Sobolev-type inequalities for a Coulomb-plus-linear potential in five dimensions

(a) A particle in five dimensions has H = −∇² + V with V = 2r − 16/r (ħ²/2m = 1). E₀ is its lowest energy. Bound E₀ from below by integrals over the classically allowed region.
(b) E₀ is its lowest energy with angular momentum ℓ = 1. The rest is as in (a).
(c) E₀ is its lowest energy with angular momentum ℓ = 3. The rest is as in (a).

Bounds are rounded outwards (lower ones down, upper ones up), and integrals are rounded up. Gaps and percentages come from the rounded numbers as printed.

(a) The ground state has no node, so work among radial states. Here ∇²ψ = ψ″ + 4ψ′/r, with weight r⁴.

On the line, a well −v binds with energy at most κ², where κ^(2p − 1) = Cₚ∫vᵖ, C₁ = 1/2, C₂ = 3/16 and C₃ = 5/36 (Keller's sharp form of Sobolev's inequality). In the variable ln r, H ≥ μ says that the well r²(μ − V) binds with κ ≤ 3/2. V increases, so for μ = V(R) it is enough that Cₚ∫r^(2p − 1)(μ − V)ᵖ dr over (0, R) is at most (3/2)^(2p − 1).

With r = Rs, μ − V = a(1 − s) + b(1/s − 1), where a = 2R and b = 16/R. Let Iₚ = ∫r^(2p − 1)(μ − V)ᵖ over (0, R).

I₁ = R²(a/6 + b/2) = R³/3 + 8R. At R = 0.35, with each term rounded up, that is at most 0.015 + 2.8 = 2.815, within the allowed 3, so E₀ ≥ 2·0.35 − 16/0.35 = −3151/70 > −45.02.

I₂ = R⁴(a²/60 + ab/15 + b²/12) = R⁶/15 + 32R⁴/15 + 64R²/3. At R = 0.88, with each term rounded up, that is at most 0.04 + 1.28 + 16.53 = 17.85, within the allowed 18, so E₀ ≥ 2·0.88 − 16/0.88 = −4516/275 > −16.43.

I₃ = R⁶(a³/504 + 3a²b/280 + 3ab²/140 + b³/60) = R⁹/63 + 24R⁷/35 + 384R⁵/35 + 1024R³/15. At R = 0.89, with each term rounded up, that is at most 0.01 + 0.31 + 6.13 + 48.13 = 54.58, within the allowed 2187/40, so E₀ ≥ 2·0.89 − 16/0.89 = −72079/4450 > −16.20.

Upper bound. The mean energy of any trial state is at least E₀. The state ψ = e^(−ar) has ⟨rⁿ⁺¹⟩/⟨rⁿ⟩ = (n + 5)/(2a), and kinetic energy a². So ⟨H⟩ = a² + 5/a − 8a, which has a minimum near a = 4.15, and a = 17/4 gives E₀ ≤ 289/16 + 20/17 − 34 = −4015/272 < −14.76.

So −16.20 ≤ E₀ ≤ −14.76, a gap of 8.4% of the kinetic energy (17.2). Numerically (uncertified) E₀ ≈ −14.777. On the same scale the lower bounds −45.02, −16.43 and −16.20 miss it by 176%, 9.6% and 8.3%, and the upper by 0.099%.

(b) Writing ψ = rYf(r), with Y a spherical harmonic, makes f a radial function in 7 dimensions, with ∇²f = f″ + 6f′/r and weight r⁶.

In the variable ln r, H ≥ μ says that the well r²(μ − V) binds with κ ≤ 5/2. V increases, so for μ = V(R) it is enough that Cₚ∫r^(2p − 1)(μ − V)ᵖ dr over (0, R) is at most (5/2)^(2p − 1).

With r = Rs, μ − V = a(1 − s) + b(1/s − 1), where a = 2R and b = 16/R.

I₁ = R²(a/6 + b/2) = R³/3 + 8R. At R = 0.6, with each term rounded up, that is at most 0.072 + 4.8 = 4.872, within the allowed 5, so E₀ ≥ 2·0.6 − 16/0.6 = −382/15 > −25.47.

I₂ = R⁴(a²/60 + ab/15 + b²/12) = R⁶/15 + 32R⁴/15 + 64R²/3. At R = 1.7, with each term rounded up, that is at most 1.61 + 17.82 + 61.66 = 81.09, within the allowed 250/3, so E₀ ≥ 2·1.7 − 16/1.7 = −511/85 > −6.02.

I₃ = R⁶(a³/504 + 3a²b/280 + 3ab²/140 + b³/60) = R⁹/63 + 24R⁷/35 + 384R⁵/35 + 1024R³/15. At R = 1.83, with each term rounded up, that is at most 3.7 + 47.2 + 225.2 + 418.4 = 694.5, within the allowed 5625/8, so E₀ ≥ 2·1.83 − 16/1.83 = −46511/9150 > −5.09.

Upper bound. Take f = φ = r^(1/3) e^(−10r/3), so that f′/φ = 1/(3r) − 10/3. Averaging over the normalized φ², ⟨rⁿ⁺¹⟩/⟨rⁿ⟩ = (3n + 23)/20, so ⟨1/r²⟩ = 20/17, ⟨1/r⟩ = 1 and ⟨r⟩ = 23/20. Then
  kinetic = ⟨100/9 − 20/(9r) + 1/(9r²)⟩ = 100/9 − 20/9 + 20/153 = 460/51
  potential = ⟨2r − 16/r⟩ = 23/10 − 16 = −137/10
and E₀ ≤ 460/51 − 137/10 = −2387/510 < −4.68.

So −5.09 ≤ E₀ ≤ −4.68, a gap of 4.4% of the kinetic energy (9.23). Numerically (uncertified) E₀ ≈ −4.687. On the same scale the lower bounds −25.47, −6.02 and −5.09 miss it by 225%, 14% and 4.4%, and the upper by 0.076%.

(c) Writing ψ = r³Yf(r), with Y a spherical harmonic, makes f a radial function in 11 dimensions, with ∇²f = f″ + 10f′/r and weight r¹⁰.

In the variable ln r, H ≥ μ says that the well r²(μ − V) binds with κ ≤ 9/2. V increases, so for μ = V(R) it is enough that Cₚ∫r^(2p − 1)(μ − V)ᵖ dr over (0, R) is at most (9/2)^(2p − 1).

With r = Rs, μ − V = a(1 − s) + b(1/s − 1), where a = 2R and b = 16/R.

I₁ = R²(a/6 + b/2) = R³/3 + 8R. At R = 1, with each term rounded up, that is at most 0.334 + 8 = 8.334, within the allowed 9, so E₀ ≥ 2 − 16 = −14.

I₂ = R⁴(a²/60 + ab/15 + b²/12) = R⁶/15 + 32R⁴/15 + 64R²/3. At R = 3.1, with each term rounded up, that is at most 59.2 + 197.1 + 205.1 = 461.4, within the allowed 486, so E₀ ≥ 2·3.1 − 16/3.1 = 161/155 > 1.038.

I₃ = R⁶(a³/504 + 3a²b/280 + 3ab²/140 + b³/60) = R⁹/63 + 24R⁷/35 + 384R⁵/35 + 1024R³/15. At R = 3.45, with each term rounded up, that is at most 1100 + 3990 + 5363 + 2804 = 13257, within the allowed 531441/40, so E₀ ≥ 2·3.45 − 16/3.45 = 1561/690 > 2.262.

Upper bound. Take f = φ = r^(3/2) e^(−13r/4), so that f′/φ = 3/(2r) − 13/4. Averaging over the normalized φ², ⟨rⁿ⁺¹⟩/⟨rⁿ⟩ = 2(n + 14)/13, so ⟨1/r²⟩ = 13/48, ⟨1/r⟩ = 1/2 and ⟨r⟩ = 28/13. Then
  kinetic = ⟨169/16 − 39/(4r) + 9/(4r²)⟩ = 169/16 − 39/8 + 39/64 = 403/64
  potential = ⟨2r − 16/r⟩ = 56/13 − 8 = −48/13
and E₀ ≤ 403/64 − 48/13 = 2167/832 < 2.605.

So 2.262 ≤ E₀ ≤ 2.605, a gap of 5.6% of the kinetic energy (6.13). Numerically (uncertified) E₀ ≈ 2.5973. On the same scale the lower bounds −14.000, 1.038 and 2.262 miss it by 271%, 25% and 5.5%, and the upper by 0.13%.